Glauber dynamics of the hard-core gas on the Lieb lattice

Every site of the Lieb lattice (each corner site has 4 neighbours; each edge site has 2 neighbours) has a particle (●) or none (○). A configuration's weight has a factor 0 per bond with both ends occupied, 1/4 per particle on corner sites and 1/2 per particle on edge sites. At rate 1 each site is redrawn given the rest. Bound the generator's least nonzero decay rate Δ, for all large periodic systems whose sides are multiples of 6 cells.

All bounds and ranges are rounded outwards (lower limits down, upper ones up). The percentage width comes from the printed bounds.

Dobrushin's bound. A one-site difference between two coupled copies heals at rate 1. It spreads to a neighbour no faster than its influence, the total variation by which it changes that neighbour's law. So Δ ≥ 1 − Σ influence. Throughout, outside neighbours are treated as independent, even if shared or adjacent, which only adds cases. A site's law, as one neighbour (the partner) changes, with one row for each value of its odds:
other neighbours | odds ●:○ without the partner | P(●) if the partner is ●, ○ | influence
corner site:
●●● | 0:1 | 0, 0 | 0
○○○ | 1:4 | 0, 1/5 | 1/5
edge site:
● | 0:1 | 0, 0 | 0
○ | 1:2 | 0, 1/3 | 1/3
Here weighting corner and edge sites 9:5 multiplies each term by the neighbour's weight over the site's, and 1 − max((20/9)·1/3, (18/5)·1/5) gives Δ ≥ 7/27.

Pairs. Minus the generator is a sum H of projectors hₓ = 1 − (conditional average over site x), which commute unless adjacent, so H² ≥ H + Σ{h,h′} over bonds. Also {h,h′} ≥ −c(th + h′/t) for any t > 0, with c the two sites' maximal correlation given the rest. The largest distinct values:
their odds without each other | joint weights | c²
1:4, 1:2 | [[0,1], [2,4]] | 2²/(1·6·2·5) = 1/15
So c ≤ 0.2582. Then weighting corner and edge sites 7:5 multiplies each term by the neighbour's weight over the site's, and 1 − max((20/7)·0.2582, (14/5)·0.2582) gives Δ ≥ 0.262.

Clusters. A semidefinite program shares the products in H² among the bonds and the connected sets of k sites, so that each set's Σb{h,h′} + Σah is ≥ 0 for every boundary. Then Δ ≥ 1 − Σa, summed over the sets that contain a site.
k | shapes | boundary cases | Δ ≥ (each a constant) | Δ ≥ (each a depends on the neighbours) | unknowns in the latter | seconds
2 | 1 | 3 | 0.269 | 0.269 | 2 | 0.01
3 | 2 | 11 | 0.390 | 0.390 | 10 | 0.01
4 | 2 | 18 | 0.473 | 0.473 | 16 | 0.04
5 | 4 | 36 | 0.534 | 0.534 | 35 | 0.1
Without the positive products of non-neighbours, k = 5 gives 0.326.

Upper bound. Δ ≤ ⟨H²⟩/⟨H⟩ for any test function. Take Σεₓuₓ, with u = 1, 0 on ●, ○ and ε alternating in sign, of size 3:1 on corner and edge sites. With dₓ = hₓuₓ, the ratio is 1 + 2Σ_bonds Re(ε*ε′)⟨dd′⟩/Σ_sites |ε|²⟨d²⟩. Each average lies between its extremes over all boundary conditions of a surrounding patch:
patch | ⟨d²⟩ corner | ⟨d²⟩ edge | ⟨dd′⟩ | Δ ≤
6 sites (0.01 s) | 0.037 to 0.122 | 0.161 to 0.212 | 0.0107 to 0.0381 | 0.832
10 sites (0.02 s) | 0.0376 to 0.0489 | 0.168 to 0.202 | 0.0107 to 0.027 | 0.696
14 sites (0.03 s) | 0.0384 to 0.0489 | 0.192 to 0.202 | 0.0115 to 0.0146 | 0.674
20 sites (0.5 s) | 0.0402 to 0.0489 | 0.198 to 0.202 | 0.0121 to 0.014 | 0.656
Per cell, the last is 1 + (−24·0.0121)/(9·0.0489 + 2·0.202). So 0.534 ≤ Δ ≤ 0.656, a width of 19% of the upper bound.